One electron on the bare nuclei of H₃FSSi (SMILES F[SiH2]S)

The 6 nuclei of H₃FSSi are fixed by this idealized Z-matrix, in bohr and degrees:
F1
Si2 F1 3.05
S3 Si2 4.05 F1 108
H4 Si2 2.8 F1 110 S3 −120
H5 Si2 2.8 F1 109 S3 120
H6 S3 2.55 Si2 96 F1 50
One nonrelativistic electron in ℝ³ has H = −½Δ − Σ Zᵢ/rᵢ in atomic units. We enclose the deepest levels of this ion, H₃FSSi⁴¹⁺.

Bounds are rounded outwards (lower ones down, upper ones up). Percentages come from the printed numbers.

Near a nucleus Z, the other 5 attract by Φ + U₁ + U₂ + …, where the multipole Uₗ has the angular mean square (Mₗrˡ)²/(2l+1), so M₁ is the field. Its 1s level should be near e = −Z²/2 − Φ. Distances are shown rounded, but all sums use them unrounded.
F1: Φ = 14/3.05 + 16/5.77 + 1/4.79 + 1/4.76 + 1/5.75 ≈ 7.954, so e ≈ −48.454. The fields, 1.5 from Si2, 0.48 from S3, 0.044 from H5, 0.044 from H4 and 1 more, combine to M₁ = 1.98; M₂ = 0.536 and M₃ = 0.161.
Si2: Φ = 9/3.05 + 16/4.05 + 2×1/2.8 + 1/5.01 ≈ 7.815, so e ≈ −105.815. The fields, 0.98 from S3, 0.97 from F1, 0.13 from H4, 0.13 from H5 and 1 more, combine to M₁ = 1.03; M₂ = 0.271 and M₃ = 0.156.
S3: Φ = 9/5.77 + 14/4.05 + 1/5.66 + 1/5.67 + 1/2.55 ≈ 5.761, so e ≈ −133.761. The fields, 0.85 from Si2, 0.27 from F1, 0.15 from H6, 0.031 from H4 and 1 more, combine to M₁ = 1.15; M₂ = 0.225 and M₃ = 0.063.

Cutting space into disjoint balls and their exterior, with Neumann conditions, lowers every level. For a nucleus alone in a ball of radius d, the slopes of hydrogen's regular s and p solutions at Zd give floors, in units of Z²: S (d = 1) has its first two levels above −0.501×256 and −0.126×256; Si (d = 0.9) has its first two levels above −0.501×196 and −0.129×196; F (d = 1.2) has its first two levels above −0.501×81 and −0.136×81; H (d = 0.6) has no level under −2.557. In S3's ball the others attract by at most Σ Z/(distance − 1) ≈ 9/4.77 + 14/3.05 + 1/4.66 + 1/4.67 + 1/1.55, which rounds up to 7.6. The exterior's potential is harmonic, so it is lowest on some ball's surface. For each ball, here are that attraction, the floors under its first two levels, and the floor under the potential on its surface.
ball | others | first | second | surface
F1 | 11.9 | −52.5 | −23.0 | −19.4
Si2 | 10.6 | −108.8 | −35.9 | −26.2
S3 | 7.6 | −135.9 | −39.9 | −23.6
H6 (the worst H) | 13.5 | −16.1 | – | −15.2
So at most 3 levels lie under ρ = −39.9, set by S3's second level, and the ground energy is at least −135.9, against −882 for the united atom.

With that count, Temple's lower bound lies about σ²/(−39.9 − e) under the energy of a trial function with variance σ². A plain 1s has σ² ≈ M₁²/Z² + 9M₂²/2Z⁴ + 45M₃²/Z⁶. The factor 1 + Σ Uₗ(1/(lZ²) + r/((l+1)Z)), over l ≤ L, cancels those multipoles and gains about 9M₁²/4Z⁴ + 15M₂²/2Z⁶ + 525M₃²/8Z⁸.
F1: σ² ≈ 1.98²/81 + 0.536²/1458 + 0.161²/11810 ≈ 0.049, and with every remainder bounded it is at most 0.049, costing 0.049/8.55 = 0.0057. Polarizing gains 0.0013 + 4.1×10⁻⁶ + 4.0×10⁻⁸, and leaves σ² ≤ 0.00028, 1.7×10⁻⁵, 1.4×10⁻⁵ for L = 1, 2, 3.
Si2: σ² ≈ 1.03²/196 + 0.271²/8537 + 0.156²/167323 ≈ 0.0054, and with every remainder bounded it is at most 0.0054, costing 0.0054/65.9 = 8.2×10⁻⁵. Polarizing gains 6.2×10⁻⁵ + 7.3×10⁻⁸ + 1.1×10⁻⁹, and leaves σ² ≤ 8.9×10⁻⁶, 1.8×10⁻⁷, 2.9×10⁻⁸ for L = 1, 2, 3.
S3: σ² ≈ 1.15²/256 + 0.225²/14564 + 0.063²/372827 ≈ 0.0052, and with every remainder bounded it is at most 0.0052, costing 0.0052/93.9 = 5.5×10⁻⁵. Polarizing gains 4.5×10⁻⁵ + 2.3×10⁻⁸ + 6.1×10⁻¹¹, and leaves σ² ≤ 3.8×10⁻⁶, 2.7×10⁻⁸, 1.6×10⁻⁸ for L = 1, 2, 3.

Lehmann's method treats the 3 functions together: if (H−λ)(H−ρ) is negative on the span of m of them, m levels lie between λ and ρ. Terms between sites are bounded by Cauchy–Schwarz. This and Ritz's upper bounds take 0.2 s of interval arithmetic. The table has each level's enclosure without polarization, its widths before rounding as L grows, and the best enclosure.
level | near | L=0 | widths at L=1, 2, 3 | best | width/Φ
1 | S3 | [−133.760883, −133.760827] | 4×10⁻⁸, 3×10⁻¹⁰, 1×10⁻¹⁰ | [−133.760873112, −133.760873111] | 2×10⁻⁸%
2 | Si2 | [−105.815549, −105.815467] | 1×10⁻⁷, 3×10⁻⁹, 4×10⁻¹⁰ | [−105.815528734, −105.815528733] | 1×10⁻⁸%
3 | F1 | [−48.4593, −48.4536] | 3×10⁻⁵, 2×10⁻⁶, 1×10⁻⁶ | [−48.454962, −48.454960] | 3×10⁻⁵%

To more digits F1's e is in [−48.4536138, −48.4536137], so level 3 lies between 0.00134 and 0.00135 below it. The balls' −135.9 was 1.6% too low.